Moment hierarchy for the spin-1/2 Heisenberg model on an eight-coordinated tetragonal net, J = (1, 1, 1)

Spins 1/2 sit on an infinite eight-coordinated tetragonal net. Its 3D cell has four sites (A1 to A4), and A1(1,0,0) is A1 shifted by (1,0,0) cells. Each cell's 16 bonds form three symmetry classes:
class 1, J₁ = 1: A1–A1(1,0,0), A2–A2(0,1,0), A3–A3(1,0,0), A4–A4(0,1,0) (making chains)
class 2, J₂ = 1: A1–A2, A1–A2(−1,1,0), A1–A2(−1,0,−1), A1–A2(0,1,−1), A3–A4, A3–A4(−1,1,0), A3–A4(−1,0,1), A3–A4(0,1,1) (making separate nets)
class 3, J₃ = 1: A1–A4(−1,0,0), A1–A4(0,1,0), A2–A3, A2–A3(1,−1,0) (making chains)
H = Σ J Sᵢ·Sⱼ counts each bond once, with ħ = 1. Bound the ground-state energy per site, e.

Bounds and proved ranges are rounded outwards (lower ends down, upper ends up), and a tiny safety margin can shift even round values. Gaps and percentages come from the printed numbers.

Let c₁, c₂, c₃ be the means of ⟨S·S⟩ over each class. Then e = c₁ + 2c₂ + c₃. Squares give a first bound. Their four-spin terms cancel by S×S = iS, and an unbonded pair is given its extreme S·S.
Let S be A1's spin, and L₁ the sum over A1(1,0,0), A1(−1,0,0), L₂ the sum over A2, A2(−1,1,0), A2(−1,0,−1), A2(0,1,−1) and L₃ the sum over A4(−1,0,0), A4(0,1,0). For U = −5S − 0.5 L₁ − 0.5 L₂ − 0.5 L₃ + iS×(L₁ + L₂ + L₃) and V = 2.5 + S·(L₁ + L₂ + L₃),
  0 ≤ U†·U + V² = 25 + 18S·L₁ + 18S·L₂ + 18S·L₃ + L₁² + 2L₁·L₂ + 2L₁·L₃ + L₂² + 2L₂·L₃ + L₃².
On average S·L₁ = 2c₁, S·L₂ = 4c₂, S·L₃ = 2c₃, L₁² ≤ 2, L₁·L₂ ≤ 2, L₁·L₃ ≤ 1, L₂² ≤ 6, L₂·L₃ ≤ 2 and L₃² ≤ 2, so 36c₁ + 72c₂ + 36c₃ ≥ −45.
Multiplying by 1/36 gives e ≥ −1.2500.

Any state bounds e from above. These repeat a unit along the given cell vectors, perhaps with commuting or disjoint gates on top, so that interval arithmetic can evaluate them on the infinite lattice.
optimized unit | repeated by | e ≤
eight unentangled spins | (1,1,0) (1,0,−1) (1,−1,0) | −0.8090
eight spins with 32 commuting gates exp(−iθSᶻSᶻ), one a bond, in local axes | (1,1,0) (1,0,−1) (1,−1,0) | −0.9435
one 16-site cluster | (2,1,−1) (1,−1,0) (0,1,1) | −0.8705
one 16-site cluster joined by four 4-site gates | (1,0,1) (1,0,−1) (0,2,0) | −0.9034

The matrix ⟨P†Q⟩ over any list of operators is positive semidefinite in every state. A ground state averaged over symmetries keeps its energy, so entries can be equated under translations and 8 point operations, and many vanish or coincide by spin symmetries and time reversal. Optimizing over the remaining entries, or moments, is a semidefinite program, whose dual certificate is verified in interval arithmetic. The list is centred on A1, with 1 included, and reach is the sum of an operator's sites' distances from the centre, in bonds. For example, with A1, A1(1,0,0), A2 as sites 0 to 2, the matrix's real part, summed over components, includes
P \ Q | S₀ | S₁ | S₂ | iS₀×S₁ | iS₀×S₂
S₀ | 3/4 | c₁ | c₂ | −c₁ | −c₂
S₁ | c₁ | 3/4 | ⟨S₁·S₂⟩ | c₁ | 0
S₂ | c₂ | ⟨S₁·S₂⟩ | 3/4 | 0 | c₂
iS₀×S₁ | −c₁ | c₁ | 0 | 3/8 − (1/2)c₁ | (1/2)⟨S₁·S₂⟩
iS₀×S₂ | −c₂ | 0 | c₂ | (1/2)⟨S₁·S₂⟩ | 3/8 − (1/2)c₂

rung | operators added (how many) | moments | e ≥ | relative gap to −0.9435 | uncertified c₁, c₂, c₃ | seconds
1 | Sᵢ to reach 1 (9) | 17 | −3.0001 | 218% | −0.75, −0.75, −0.75 | <0.1
2 | Sᵢ·Sⱼ on bonds to reach 1 (8) | 17 | −1.8616 | 97% | −0.47, −0.47, −0.47 | <0.1
3 | Sᵢ×Sⱼ on bonds to reach 3 (64) | 1009 | −1.2395 | 31% | −0.31, −0.31, −0.30 | 0.3
4 | rank-2 SᵢSⱼ on bonds to reach 1 (8) | 1009 | −1.2395 | 31% | −0.31, −0.31, −0.30 | 0.3
5 | three-spin products to reach 2 (112) | 1305 | −1.2252 | 30% | −0.31, −0.31, −0.30 | 1
6 | Sᵢ to reach 2 (55); Sᵢ·Sⱼ on bonds to reach 4 (98); Sᵢ×Sⱼ on bonds to reach 4 (98); rank-2 SᵢSⱼ on bonds to reach 4 (98) | 3693 | −1.0515 | 11% | −0.31, −0.28, −0.18 | 13
Rank 2 is the symmetric traceless part of the tensor product. Three-spin products live on connected triples, as Sᵢ(Sⱼ·Sₖ) and Sᵢ·(Sⱼ×Sₖ). The levels of a three-arm star require 2c₁ + c₂ ≥ −1.25, but rungs 1 and 2 have −2.25 and −1.41. Rung 3 has −0.93.

Starting from rung 5's −1.2252, each group of operators is either dropped or extended by one shell, and the extensions' gains were used to choose rung 6:
operators | e ≥ if dropped | next reach (how many) | moments | e ≥ if extended
Sᵢ | −1.2489 | 2 (55) | 2759 | −1.0550
Sᵢ·Sⱼ on bonds | −1.2252 | 3 (64) | 1699 | −1.2251
Sᵢ×Sⱼ on bonds | −1.2501 | 4 (98) | 1665 | −1.2008
rank-2 SᵢSⱼ on bonds | −1.2252 | 3 (64) | 1699 | −1.2252
three-spin products | −1.2395 | not run | – | –
Dropping Sᵢ×Sⱼ on bonds costs most, 0.0249 or 8.8% of that rung's gap. Of the extensions that were run, that of Sᵢ gains most, 0.1702 or 60% of that rung's gap. Adding Sᵢ·Sⱼ on bonds gained 1.1385 at first, but none of that is lost by dropping them now.

Rung 6 raises the −1.2500 worked out above to −1.0515, with a separate certificate that isn't printed. So −1.0515 ≤ e ≤ −0.9435, which is 0.1345 to 0.2425 below the unentangled state's −0.8090. Diagonalizing 20 sites with periods (2,−1,0) (1,2,0) (0,0,1) gives an uncertified −0.7358, which the upper bound rules out for the infinite lattice. Minimizing and maximizing a mean under rung 5 and e ≤ −0.9435 bounds it too.
symmetry-averaged mean | rung 6, uncertified | best trial state | proved range
c₁ | −0.309 | −0.292 | −0.462 to 0.052
c₂ | −0.282 | −0.263 | −0.372 to −0.100
c₃ | −0.178 | −0.126 | −0.457 to 0.056
S·S on A1–A4 (2 steps) | 0.125 | not run | ≥ −0.255
S·S on A1–A3 (2 steps) | 0.026 | not run | ≥ −0.211
S·S on A1–A1(0,1,0) (3 steps) | −0.235 | not run | not run
S·S on A1–A1(0,0,1) (3 steps) | −0.226 | not run | not run

At other values of the spin S, rung 5 and a state with commuting gates, its repeating unit and angles chosen afresh for each row, give these bounds, beside the rung's uncertified means, all divided by S²:
S | e/S² ≥ | e/S² ≤ | relative gap | c₁ | c₂ | c₃ | S·S on A1–A4
1 | −4.4446 | −3.4989 | 27% | −1.11 | −1.11 | −1.10 | 0.99
3/2 | −4.2835 | −3.4099 | 26% | −1.08 | −1.07 | −1.06 | 0.98
2 | −4.2071 | −3.3659 | 25% | −1.06 | −1.05 | −1.04 | 0.98
5/2 | −4.1628 | −3.3396 | 25% | −1.04 | −1.04 | −1.03 | 0.98
3 | −4.1340 | −3.3222 | 24% | −1.04 | −1.04 | −1.03 | 0.98